Young-diagram inequalities for an SU(3) strip with four sites, two triangles and one square per cell

For each n ∈ ℤ, the sites aₙ, bₙ, cₙ and dₙ have three states (colours), P swaps two sites, and

H = Σₙ [P(aₙ, bₙ) + P(cₙ, dₙ) + P(aₙ, cₙ) + P(bₙ, dₙ) + P(bₙ, cₙ) + P(cₙ, aₙ₊₁) + P(dₙ, bₙ₊₁)].

Bound the ground-state energy per cell, e, in exact rationals.

Bounds and percentage ranges are rounded outwards (lower ends down, upper ends up), but values after ≈ are rounded to the nearest. The gap and percentages come from the printed bounds.

Averaged over n, let x = ⟨P(aₙ, bₙ) + P(cₙ, dₙ)⟩/2, y = ⟨P(aₙ, cₙ) + P(bₙ, dₙ)⟩/2, z = ⟨P(bₙ, cₙ)⟩ and u = ⟨P(cₙ, aₙ₊₁) + P(dₙ, bₙ₊₁)⟩/2, so that e = 2x + 2y + z + 2u. A block here is two groups of sites, with one coupling inside each and one between them. The sum P(A) of all swaps in a group equals Σ(column − row) over the boxes of its Young diagram, which has at most three rows and is written by row lengths. The swaps across are P(A; B) = P(A ∪ B) − P(A) − P(B), and α⊗β → γ gives the diagrams of A, B and A ∪ B. A block's lowest level, averaged over its images under the lattice's symmetries, is a linear inequality on the means, and a linear program combines these.

Single bonds give x ≥ −1, y ≥ −1, z ≥ −1 and u ≥ −1, so e ≥ −2 − 2 − 1 − 2 = −7. Such blocks of three gain nothing in x, y, z and u alone.

Blocks of four sites:
- P(a₁, d₁; b₁, c₁) is least for [11]⊗[2] → [211], at −2 + 1 − 1 = −2, tied with [2]⊗[11] → [211] and [2]⊗[2] → [22], so x + y ≥ −1 (the last optimum had −2).
- P(c₁, b₂; d₁, a₂) is least for [11]⊗[2] → [211], at −2 + 1 − 1 = −2, tied with [2]⊗[11] → [211] and [2]⊗[2] → [22], so x + u ≥ −1 (was −2).
- P(a₁, b₁, a₂; c₁) is least for [21]⊗[1] → [211], at −2 − 0 = −2, so y + z + u ≥ −2 (was −3).
Then e = (x + y) + (x + u) + (y + z + u) ≥ −1 − 1 − 2 = −4. An optimal point is x = −1/2, y = −1/2, z = −1, u = −1/2. Such blocks of five or six gain nothing in x, y, z and u alone.

Bring in the uncoupled p = ⟨P(bₙ, bₙ₊₁) + P(cₙ, cₙ₊₁)⟩/2, which must cancel in the end:
- P(a₁, b₁, d₁, a₂; c₁) is least for [22]⊗[1] → [221], at −2 − 0 = −2, tied with [31]⊗[1] → [311], so x + y + z + u ≥ −2 (was −5/2).
- P(a₁, b₁, d₁, a₂, c₂; c₁) is least for [32]⊗[1] → [321], at 0 − 2 = −2, tied with [41]⊗[1] → [411], so x + y + z + u + p ≥ −2.
- 2P(b₁, b₂; d₁) − P(b₁, b₂) is least for [11]⊗[1] → [111], at 2(−3 + 1) − (−1) = −3, tied with [2]⊗[1] → [21], so 2y + 2u − p ≥ −3.
Then e = (1/2)(x + y) + (3/4)(x + y + z + u) + (1/4)(x + y + z + u + p) + (1/2)(x + u) + (1/4)(2y + 2u − p) ≥ −1/2 − 3/2 − 1/2 − 1/2 − 3/4 = −15/4 = −3.75. An optimal point is x = −1/4, y = −3/4, z = −1/4, u = −3/4, p = 0.

All two-group blocks of up to six among seven consecutive sites (ordered a₁, b₁, c₁, d₁, a₂, …), with 15 unknowns, stay at −15/4. The uncoupled p was picked with hindsight, by trying subsets of the means in this program's certificate.

From above, take products of antisymmetrized blocks. A swap is −1 inside one, and between blocks its mean is the chance of equal colours. Periods of 1, 2 and 3 cells were searched.
- Single sites, repeated every cell: give colour 1 to a₁, d₁, colour 2 to b₁ and colour 3 to c₁. Then x = 0, y = 0, z = 0 and u = 0, so e ≤ 0.
- Pairs, repeated every cell: antisymmetrize b₁c₁ in colours {1, 2}; give colour 3 to a₁, d₁. Then x = 0, y = 0, z = −1 and u = 0, so e ≤ −1.
- Up to three sites, repeated every three cells: antisymmetrize a₁b₁c₁ in a singlet, d₁a₂b₂ in a singlet, c₂d₂a₃ in a singlet and b₃c₃d₃ in a singlet. Then x = (−4×1 + 2×1/3)/6 = −5/9, y = (−2×1 + 4×1/3)/6 = −1/9, z = (−2×1 + 1/3)/3 = −5/9 and u = (4×1/3 − 2×1)/6 = −1/9, so e ≤ −19/9 ≈ −2.1111.

Numerically, weighted clusters of 9 sites certify e ≥ −3.197 (0.9 s for the best cluster tried), and a matrix-product state of bond dimension 32 certifies e ≤ −2.889 (4 s). The gap between the rational bounds −15/4 and −19/9 is 1.64, about 31% of the best upper bound's depth below the infinite-temperature energy of 7/3. By the numerical bounds, the rational lower bound's own error is 33 to 53% of that gap.

The matrix-product state has x = −0.371, y = −0.488, z = −0.685, u = −0.244 and p = 0.283 (uncertified). Its excess over −15/4, which includes its own error, is the sum of each inequality's slack times its multiplier:

inequality | slack | multiplier | product
x + y ≥ −1 | 0.141 | 1/2 | 0.071
x + y + z + u ≥ −2 | 0.212 | 3/4 | 0.159
x + y + z + u + p ≥ −2 | 0.495 | 1/4 | 0.124
x + u ≥ −1 | 0.385 | 1/2 | 0.193
2y + 2u − p ≥ −3 | 1.253 | 1/4 | 0.313

These products, from the rounded means, add up to 0.860.

With coupling J on the u bonds, e = 2x + 2y + z + 2Ju. Leaving out the uncoupled pairs, the inequalities above give:

J | optimal x, y, z, u | e ≥
0 to 1/2 | −1/3, −2/3, −1, 0 | −3
1/2 to 4 | 0, −1, 0, −1 | −2 − 2J